The equation of state of the Hubbard model on a chain with four-rings and five sites per cell

Spin-½ electrons move on an infinite one-dimensional lattice with sites A, B, C, D and E in each cell. Each cell's bonds, with the far end's cell offset in brackets, are of four types:
  α: A–C
  β: B–C, C–E
  γ: B–D, D–E
  δ: B–E(1)
Coordination numbers are 1 for A, 3 for B, C and E, and 2 for D.

  H = −Σ_bonds t T_ij + Σ_sites U d_i,

with T_ij = Σ_σ (c†_iσ c_jσ + h.c.), n_i = n_i↑ + n_i↓ and d_i = n_i↑ n_i↓. Here t = 1 and U = 6. Let e(n) be the ground-state energy per site at n electrons per site. What do bounds on it prove about the chemical potential, the charge gap at n = 1 and phase separation?

Bounds are rounded outwards (lower ones down, upper ones up). Percentages come from the printed numbers.

Lower bounds come from Anderson's argument. In a symmetry-averaged state equivalent terms have equal means, so one cell of H − μ Σ n_i has the same mean as any cluster operator h with the same total coefficient for each type of term. That mean is at least the lowest level of h over all particle numbers, or the sum of these if several clusters share h. The equivalent sites are B ~ E. The coefficients are optimized on the sites B0 C0 D0 E1 (I) and A0 B0 C0 E0 (II), and then on B0 A1 B1 C1 D1 E1 E2, in 0.5 s a point. Sites are named by position, so B1 is site B of cell 1. Upper bounds are from matrix-product states of bond dimension up to 56. The gap between the two is given relative to the energy that the upper bound gains over uncorrelated sites, filled at random so as to minimize just the on-site terms.

At n = 1, with sites numbered from 1 as listed, the coefficients on four sites, at μ = 3, round to
  h on I = −1.03 T_12 − 2 T_13 − T_14 + 12.05 d_1 − 0.05 d_4 + 0.07 d_2 + 6 d_3 − 6.02 n_1 + 0.02 n_4 − 0.03 n_2 − 3 n_3.
  h on II = −T_13 − 0.97(T_23 + T_34)/2 + 6 d_1 + 5.93 d_3 − 3 n_1 − 2.97 n_3.
With 0, 1, 2, … electrons the lowest levels are about 0.00, −7.25, −10.95, −11.136, −11.137, −11.138, −10.95, −7.24, 0.01 on I; 0.00, −4.04, −6.74, −6.844, −6.844, −6.844, −6.74, −4.05, −0.01 on II. The proved minima give e ≥ [−11.1384 − 6.8438 + 3 × 5]/5 ≥ −0.5965. A separate certificate, not shown, has less rounded coefficients, and its own minima over all particle numbers give −0.5962.

The table's other lower bounds, including all those on 7 sites, come from separate certificates that are not shown. Unless stated otherwise, what follows uses the better lower bound in each row. Each certificate holds at every density, as a line of slope μ below e(n).
n | lower bound, 4 sites | lower bound, 7 sites | upper bound | uncorrelated sites | gap | the better bound's line
1/5 | −0.5283 | −0.4982 | −0.4768 | 0 | 4.5% | −0.0632 − 2.175n
2/5 | −0.8981 | −0.7963 | −0.7746 | 0 | 2.8% | −0.5187 − 0.694n
3/5 | −1.0203 | −0.8528 | −0.8193 | 0 | 4.1% | −0.8744 + 0.036n
4/5 | −0.9112 | −0.7508 | −0.7037 | 0 | 6.7% | −1.4156 + 0.831n
1 | −0.5962 | −0.4800 | −0.4572 | 0 | 5.0% | −3.48 + 3n
6/5 | 0.2888 | 0.4492 | 0.4963 | 1.2000 | 6.7% | −5.7536 + 5.169n
Exactly, e(0) = 0 and e(2) = 6.

Since e is convex, its slopes on either side of n lie between those of any chords to a lower and a higher density. The best chords give:
  n = 1/5: μ ≥ (−0.4982 − 0)/0.2 ≥ −2.50 and μ ≤ (−0.7746 + 0.4982)/0.2 ≤ −1.38
  n = 2/5: μ ≥ (−0.7963 + 0.4768)/0.2 ≥ −1.60 and μ ≤ (−0.8193 + 0.7963)/0.2 ≤ −0.11
  n = 3/5: μ ≥ (−0.8528 + 0.7746)/0.2 ≥ −0.40 and μ ≤ (−0.7037 + 0.8528)/0.2 ≤ 0.75
  n = 4/5: μ ≥ (−0.7508 + 0.8193)/0.2 ≥ 0.34 and μ ≤ (−0.4572 + 0.7508)/0.2 ≤ 1.47
  n = 1: μ ≥ (−0.4800 + 0.7037)/0.2 ≥ 1.11 and μ ≤ (0.4963 + 0.4800)/0.2 ≤ 4.89
  n = 6/5: μ ≥ (0.4492 + 0.4572)/0.2 ≥ 4.53 and μ ≤ (6 − 0.4492)/0.8 ≤ 6.94
The charge gap at n = 1, the jump of the slope, is at most 4.89 − 1.11 = 3.78. Chords cannot show that it is positive.

If two densities coexist, e is linear between them. That rules out these pairs, and any that enclose them:
  0 and 2/5: mixed with weights 1/2 and 1/2, they have energy at least −0.3982, but e(1/5) ≤ −0.4768;
  1/5 and 3/5: mixed with weights 1/2 and 1/2, they have energy at least −0.6755, but e(2/5) ≤ −0.7746;
  2/5 and 4/5: mixed with weights 1/2 and 1/2, they have energy at least −0.7736, but e(3/5) ≤ −0.8193;
  3/5 and 1: mixed with weights 1/2 and 1/2, they have energy at least −0.6664, but e(4/5) ≤ −0.7037;
  4/5 and 6/5: mixed with weights 1/2 and 1/2, they have energy at least −0.1508, but e(1) ≤ −0.4572;
  1 and 2: mixed with weights 4/5 and 1/5, they have energy at least 0.8160, but e(6/5) ≤ 0.4963.

At a given μ the density minimizes e − μn. A line a + sn and a trial value Φ of e − μn then require a + (s − μ)n ≤ Φ.
  At μ = −0.5 the state with n = 2/5 reaches −0.5746, so n ≥ (−0.5746 + 0.0632)/(−2.175 + 0.5) ≥ 0.30 and n ≤ (−0.5746 + 0.8744)/(0.036 + 0.5) ≤ 0.56.
  At μ = 1 the state with n = 4/5 reaches −1.5037, so n ≥ (−1.5037 + 0.8744)/(0.036 − 1) ≥ 0.65 and n ≤ (−1.5037 + 3.4800)/(3 − 1) ≤ 0.99.
  At μ = 2 the state with n = 1 reaches −2.4572, so n ≥ (−2.4572 + 1.4156)/(0.831 − 2) ≥ 0.89 and n ≤ (−2.4572 + 3.4800)/(3 − 2) ≤ 1.03.
  At μ = 3.5 the state with n = 1 reaches −3.9572, so n ≥ (−3.9572 + 3.4800)/(3 − 3.5) ≥ 0.95 and n ≤ (−3.9572 + 5.7536)/(5.169 − 3.5) ≤ 1.08.